⁶⁶Zn in the p3/2–f5/2–p1/2 shell model with a surface delta force, spin 2

⁶⁶Zn is modelled as two protons and eight neutrons outside an inert ⁵⁶Ni core, in the finite basis of the orbits 1p3/2, 0f5/2 and 1p1/2 at ε = 0, 0.8 and 1.1 MeV. They interact only through the surface delta force −4πA δ(Ω₁₂), with all radial integrals set to 1 and A = 0.2 MeV for pairs of isospin 0 and 0.25 MeV for isospin 1. Bound E, the lowest of the 777 levels with spin I = 2.

Bounds are rounded outwards (lower ones down, upper ones up). Gaps come from the printed numbers, and each set of other percentages is rounded to sum to 100%, counting any unlisted rest.

Diagonal elements of the interaction V, in MeV:
p3/2–p3/2, J = 0…3: −0.50, −0.24, −0.10, −0.24
p3/2–f5/2, J = 1…4: −0.72, −0.29, −0.15, −0.29 (T = 0) and 0, −0.09, 0, −0.29 (T = 1)
p3/2–p1/2, J = 1, 2: −0.40, −0.24 (T = 0) and 0, −0.20 (T = 1)
f5/2–f5/2, J = 0…5: −0.75, −0.33, −0.17, −0.18, −0.07, −0.29
f5/2–p1/2, J = 2, 3: −0.16, −0.40 (T = 0) and −0.30, 0 (T = 1)
p1/2–p1/2, J = 0, 1: −0.25, −0.20
Between J = 0 pairs in p3/2, f5/2, p1/2, V ≈ [−0.50, −0.61, −0.35; −0.61, −0.75, −0.43; −0.35, −0.43, −0.25].

Average over all determinants of protons (p3/2)², neutrons (p3/2)⁴ (f5/2)⁴. Pair counts times means of the unrounded V, isospin 0 then 1, are 5·(−0.240) + 10·(−0.167) for p3/2–p3/2, 4·(−0.300) + 20·(−0.125) for p3/2–f5/2 and 6·(−0.150) for f5/2–f5/2. With Σε = 3.2, this centroid, taken without regard to spin, is −4.27.

H is the sum over 45 pairs of V + (ε₁ + ε₂)/9, whose lowest eigenvalues, with their (J, T), are at least −1.377 (0, 1), −1.075 (1, 0), −0.717 (2, 1) and −0.597 (1, 0). So E ≥ 45·(−1.377) ≥ −61.97. By Yang's bound one pair state holds at most 10·16/(2·24) = 10/3 pairs, so filling the multiplets gives E ≥ 10·(−1.377) + 10·(−1.075) + 25·(−0.717) ≥ −42.45.

Minimizing ⟨H⟩ over two-body density matrices that obey necessary conditions gives a lower bound. Coupled to good angular momentum, the matrix has 63 entries, with ⟨I²⟩ = 6 (which fixes the spin only on average) and ⟨T²⟩ ≥ 12. D, Q and G require ⟨O†O⟩ ≥ 0 for O = aa, a†a† and a†a, and T1 and T2 require ⟨O†O + OO†⟩ ≥ 0 for a†a†a† and a†a†a, in blocks labelled by the rank and isospin of O. Where a row's optimum clearly violates a block not yet imposed, one is named. The last row gives up isospin averaging, to fix exactly Z = 2 valence protons.
conditions | blocks, largest size | E ≥ | gap | violated eigenvalue | time
D | 10, 5 | −38.04 | 1500% | G(1, 0): −3.3 | 40 ms
DQ | 20, 5 | −38.04 | 1500% | G(1, 0): −3.3 | 40 ms
DG | 22, 8 | −9.99 | 171% | T2(1/2, 1/2): −0.23 | 60 ms
DQG | 32, 8 | −9.99 | 171% | T2(1/2, 1/2): −0.23 | 50 ms
+T1 | 45, 22 | −9.41 | 144% | T2(1/2, 1/2): −0.17 | 0.1 s
+T2 | 60, 66 | −7.83 | 69% | – | 0.8 s
+sharp Z | 64, 130 | −6.80 | 20% | – | 12 s
From above, diagonalization (3,456 states, 0.2 s) gives −6.38. So −6.80 ≤ E ≤ −6.38 MeV, with the lower bound from the +sharp Z row, whose own certificate isn't printed. Gaps to that upper bound are shares of 2.11 MeV, the trial state's gain below the centroid.

In the trial state, the DQG certificate's squares make up its gap of 3.61 MeV (G 70%, D 30%). Of its 12 G blocks, these matter most. Listed, from unrounded values, are the lowest eigenvalue at the DQ optimum, the MeV lost if the block is dropped, its squares' value in the trial state, and the main transitions in its leading square.
block | eigenvalue | loss | value | transitions
(1, 0) | −3.26 | 5.0 | 0.14 | 64% f5/2→p3/2, 14% p3/2→p3/2, 10% p3/2→f5/2
(3, 0) | −2.63 | 2.2 | 0.36 | 32% f5/2→f5/2, 26% p1/2→f5/2, 19% f5/2→p3/2
(2, 0) | −2.93 | 1.1 | 0.32 | 51% f5/2→p3/2, 15% p1/2→p3/2, 9% p3/2→f5/2
(2, 1) | −0.69 | 0.62 | 0.85 | 24% p1/2→p3/2, 22% f5/2→p1/2, 15% f5/2→f5/2
(1, 1) | −1.15 | 0.32 | 0.84 | 39% f5/2→p3/2, 19% p3/2→f5/2, 19% p1/2→p1/2

The orbits' occupations (uncertified), and the number of pairs in the fullest J = 0 isotriplet:
optimum | p3/2 | f5/2 | p1/2 | pairs
DQ | 3.71 | 4.66 | 1.63 | 26.84
DQG | 4.10 | 4.71 | 1.19 | 2.16
+T1 | 4.07 | 4.71 | 1.22 | 2.50
+T2 | 5.08 | 3.89 | 1.02 | 2.16
diagonalization | 5.15 | 3.91 | 0.95 | 1.89

The lowest level of each of these spins, with the same H, has these two lower bounds and upper bound:
I | DQG | +T2, proton number fixed exactly | E ≤
0 | −10.13 | −6.99 | −6.86
2 | −9.99 | −6.80 | −6.38
4 | −9.63 | −6.33 | −5.81
6 | −9.08 | −5.51 | −4.94
8 | −8.30 | −4.25 | −4.03
10 | −7.24 | −2.20 | −2.19
Above the I = 0 level, I = 2 lies at 0.06 to 0.61, I = 4 lies at 0.53 to 1.18 and I = 6 lies at 1.35 to 2.05 MeV, and I = 8 and 10 lie above it too. A mixture of the I = 0 and 8 trial states has the same ⟨I²⟩ as I = 2 and an energy of at most −6.62, so no further positivity condition could lift that spin's bound above that energy.